A donor with 19 nuclei, in a field

An electron spin 1/2 has H = 80 Sᶻ + Σ A S·I (model values, MHz) with 1 × ⁷⁵As (I = 3/2, A = 30), 6 × ²⁹Si (I = 1/2, A = 24) and 12 × ²⁹Si (I = 1/2, A = 8). Bound the lowest energy E at M = Sᶻ + Σ Iᶻ = −4, 0 and 5.

Bounds are rounded outwards (lower ones down, upper ones up), and the pieces' minima and the coefficients in Hψ/ψ are rounded down. Gains and percentages come from the printed bounds.

A star of bonds has no sign problem, so by Perron–Frobenius each group's total spin K is maximal in the lowest state, K = (3/2, 3, 6). Give each a piece A S·K + βSᶻ − μm, with m = Sᶻ + Kᶻ. These sum to H − μM if Σβ = 80 + 2μ, and then E ≥ μM + the sum of their minima. Their lower Breit–Rabi levels are −A/4 − μm − ½√(A²(K+½)² + 2Aβm + β²), or AK/2 ± β/2 − μm in the stretched states m = ±(K+½). With μ = 0, β = (50, 30, 0) gives E ≥ −55.197 − 59.750 − 28.000 = −142.947 at every M.

Barta's bound is E ≥ min Hψ/ψ for any ψ > 0, with the off-diagonal elements made negative. View a group as 2K qubits with n up, and take ψ = Π zⁿ. To the diagonal energy, flip-flops add −Σ|A|z(2K − n)/2 with the electron up, and −Σ|A|n/(2z) with it down.

M = −4. The basis state Sᶻ = −1/2, Kᶻ = (3/2, 1, −6) gives E ≤ −(80 + 30×3/2 + 24×1 − 8×6)/2 = −50.5. With μ = −3.4 the minima are:
  A = 30, β = 13.2, at m = 0: −7.5 − ½√(60² + 13.2²) ≥ −38.218
  A = 24, β = 25, at m = 1/2: −6 + 1.7 − ½√(84² + 600 + 25²) ≥ −49.800
  A = 8, β = 35, at m = −7/2: −2 − 11.9 − ½√(52² − 1960 + 35²) ≥ −36.087
So E ≥ −38.218 − 49.800 − 36.087 + 13.6 = −110.505. With z = (1.2, 0.92, 0.19), Hψ/ψ is at least:
  electron up, Σn = 6: −171.86 + 33n₁ + 23.04n₂ + 4.76n₃, least at (0, 0, 6): −143.3
  electron down, Σn = 7: 42.5 − 27.5n₁ − 25.044n₂ − 25.053n₃, least at (3, 0, 4): −140.212
So E ≥ −143.3 by Barta. Diagonalizing 47 states certifies [−91.337, −91.336], with ⟨Kᶻ⟩ ≈ (0.08, −0.08, −3.86).

M = 0. The basis state Sᶻ = −1/2, Kᶻ = (3/2, 3, −4) gives E ≤ −(80 + 30×3/2 + 24×3 − 8×4)/2 = −82.5. With μ = −3 the minima are:
  A = 30, β = 13, at m = 1: −7.5 + 3 − ½√(60² + 780 + 13²) ≥ −38.224
  A = 24, β = 22, at m = 1/2: −6 + 1.5 − ½√(84² + 528 + 22²) ≥ −49.412
  A = 8, β = 39, at m = −5/2: −2 − 7.5 − ½√(52² − 1560 + 39²) ≥ −35.312
So E ≥ −38.224 − 49.412 − 35.312 = −122.948. With z = (1.37, 1.37, 1.37), Hψ/ψ is at least:
  electron up, Σn = 10: −268.55 + 35.55n₁ + 28.44n₂ + 9.48n₃, least at (0, 0, 10): −173.75
  electron down, Σn = 11: 42.5 − 25.949n₁ − 20.76n₂ − 6.92n₃, least at (3, 6, 2): −173.747
So E ≥ −173.75 by Barta. Diagonalizing 56 states certifies [−105.008, −105.007], with ⟨Kᶻ⟩ ≈ (0.69, 1.24, −1.65).

M = 5. The basis state Sᶻ = −1/2, Kᶻ = (3/2, 3, 1) gives E ≤ −(80 + 30×3/2 + 24×3 + 8×1)/2 = −102.5. With μ = −2.2 the minima are:
  A = 30, β = 20, at m = 1: −7.5 + 2.2 − ½√(60² + 1200 + 20²) ≥ −41.356
  A = 24, β = 17.6, at m = 5/2: −6 + 5.5 − ½√(84² + 2112 + 17.6²) ≥ −49.177
  A = 8, β = 38, at m = 3/2: −2 + 3.3 − ½√(52² + 912 + 38²) ≥ −34.267
So E ≥ −41.356 − 49.177 − 34.267 − 11 = −135.8. With z = (2.1, 2.8, 10), Hψ/ψ is at least:
  electron up, Σn = 15: −818.6 + 46.5n₁ + 45.6n₂ + 44n₃, least at (0, 3, 12): −153.8
  electron down, Σn = 16: 42.5 − 22.143n₁ − 16.286n₂ − 4.4n₃, least at (3, 6, 7): −152.445
So E ≥ −153.8 by Barta. Diagonalizing 40 states certifies [−118.524, −118.523], with ⟨Kᶻ⟩ ≈ (1.16, 2.28, 1.95).

Each bound's distance from the upper end of E's enclosure, relative to that end's gain below the basis state. The last two bounds optimize a log ψ that is quadratic in the n's:
M | gain | pieces | Barta | quadratic, lower | quadratic, upper
−4 | 40.836 | 47% | 127% | −92.00 (1.6%) | −91.332 (<0.01%)
0 | 22.507 | 80% | 305% | −107.89 (13%) | −104.968 (0.17%)
5 | 16.023 | 108% | 220% | −122.21 (23%) | −118.445 (0.49%)